A ±J spin glass on the triangular lattice, repeating every 20 sites

The infinite triangular lattice consists of the integer points (x, y), with metric R² = x² + xy + y². Spins σ = ±1 have H = −Σ J σσ′, with bonds on the pairs at R² = 1. The couplings have periods (5,0) and (0,4). Counting x from 0 along each row, the rows y = 0 to 3 of a cell are abcde, fghij, klmno, pqrst. Two letters name a bond, which may cross into the next cell. Unless listed, J = 1.

Sample 1: J = −1 on ab, bf, bq, cg, ds, ei, et, fg, fk, gh, hl, ij, in, jo, lm, ot, qr, rs.
Sample 2: J = −1 on bf, bq, cd, cg, cs, de, ej, fk, hi, ko, kt, ns, st.
Sample 3: J = −1 on br, di, ei, fo, gk, gl, hi, kp, lp, lq, mq, os.
Sample 4: J = −1 on ae, ap, bg, di, ep, fk, gl, hi, hl, os, ot, pq, qr.

Bound each sample's ground-state energy per cell, E₀, over all configurations of the infinite lattice.

Per cell, E = −S + 2W, where S is the sum of the strengths |J|, and W is that sum over the broken (positive) terms. A loop with a negative product of J is frustrated: it must break a bond. If such loops are weighted so that those through each term add to at most its strength, their total weight is at most W. Those tried here repeat no letter, and loops must close in the infinite lattice.

Sample 1 has S = 60. Its shortest candidates have 3 terms (bcg, cds, crs, dei, det, dst, ept, fjo, fko, imn, jno, kot, lmq, mqr, nrs, ost), and the best weights give W ≥ 10. Breaking bc, cd, de, et, im, jo, ko, mq, rs, st in every cell would pay for these, but gives bgcr no break. Allowing up to 4, 5 terms (40, 94 candidates) gives 21/2, 12.
The certificate puts weight 1 on cds, fko, imn, jno, lmq, nrs, ost, bgcr, aetkp, bchgf, diept, dejih. So E₀ ≥ −60 + 2·12 = −36.
Setting σ = −1 only on b, c, d, h, i, m, r breaks bg, cs, de, dt, et, fg, fk, jo, mn, mq, nr, ot, so W = 12 and E₀ = −36. The shortest loops proved 83% of W. A ground state can break terms with spare strength only at zero density, and here these are ab, af, aj, aq, bq, fj, gk, gl, hl, hm, kl, lp, mr, pq, qr.

Sample 2 has S = 60. Its shortest candidates have 3 terms (abf, abq, aej, bcg, bfg, bqr, cdh, cgh, crs, dei, det, dhi, dst, eij, fgk, him, kpt, nos, nrs, ost), and the best weights give W ≥ 12. Breaking ae, af, bq, cd, cg, dt, ei, fg, hi, kp, os, rs in every cell would pay for these, but gives ajep no break. Allowing up to 4, 5 terms (44, 102 candidates) gives 25/2, 13.
The certificate puts weight 1 on abf, aej, bqr, bcg, crs, cdh, dst, dei, fgk, him, nos, epkt, klpto. So E₀ ≥ −60 + 2·13 = −34.
Setting σ = +1 on the whole cell breaks bf, bq, cd, cg, cs, de, ej, fk, hi, ko, kt, ns, st, so W = 13 and E₀ = −34. The shortest loops proved 92% of W. Strength is spare on ap, aq, fj, fo, gh, gl, hl, ij, in, jn, jo, lm, lq, mn, mq, mr, nr, pq.

Sample 3 has S = 60. Its shortest candidates have 3 terms (bcr, bqr, eij, fgk, fjo, fko, ghl, him, kpt, mqr, nos, ost), and the best weights give W ≥ 9. Breaking br, ei, fk, fo, gh, hi, kp, os, qr in every cell would pay for these, but gives cglh no break. Allowing up to 4, 5 terms (38, 98 candidates) gives 10, 12.
The certificate puts weight 1 on fgk, fjo, ghl, him, nos, deji, epkt, aeinj, bgcsr, bcrmq, klpto, lmnrq. So E₀ ≥ −60 + 2·12 = −36.
Setting σ = +1 on the whole cell breaks br, di, ei, fo, gk, gl, hi, kp, lp, lq, mq, os, so W = 12 and E₀ = −36. The shortest loops proved 75% of W. Strength is spare on ab, af, ap, aq, bf, cd, ch, dh, ds, dt, pq, st.

Sample 4 has S = 60. Its shortest candidates have 3 terms (aej, aep, bcg, bfg, bqr, dei, ept, fgk, fko, gkl, him, hlm, kot, lpq, mqr, nos), and the best weights give W ≥ 10. Breaking ae, bg, de, et, gk, hm, ko, lp, no, qr in every cell would pay for these, but gives jnso no break. Allowing up to 4 terms (46 candidates) gives 11.
The certificate puts weight 1 on aej, bqr, dei, ept; 1/2 on bfg, bcg, fko, fgk, gkl, hlm, him, kot, aplq, jnso, klqp, lmqp, nots, nosr. So E₀ ≥ −60 + 2·11 = −38.
Setting σ = +1 only on a, b, c, d, f, g, h, k, p, and reversing all spins with each step of (5,0) or (0,4), breaks ae, bg, de, et, fk, hm, kl, lp, os, ot, qr, so W = 11 and E₀ = −38. The shortest loops proved 91% of W.

All this took 0.4 s, with the cell's loops already listed.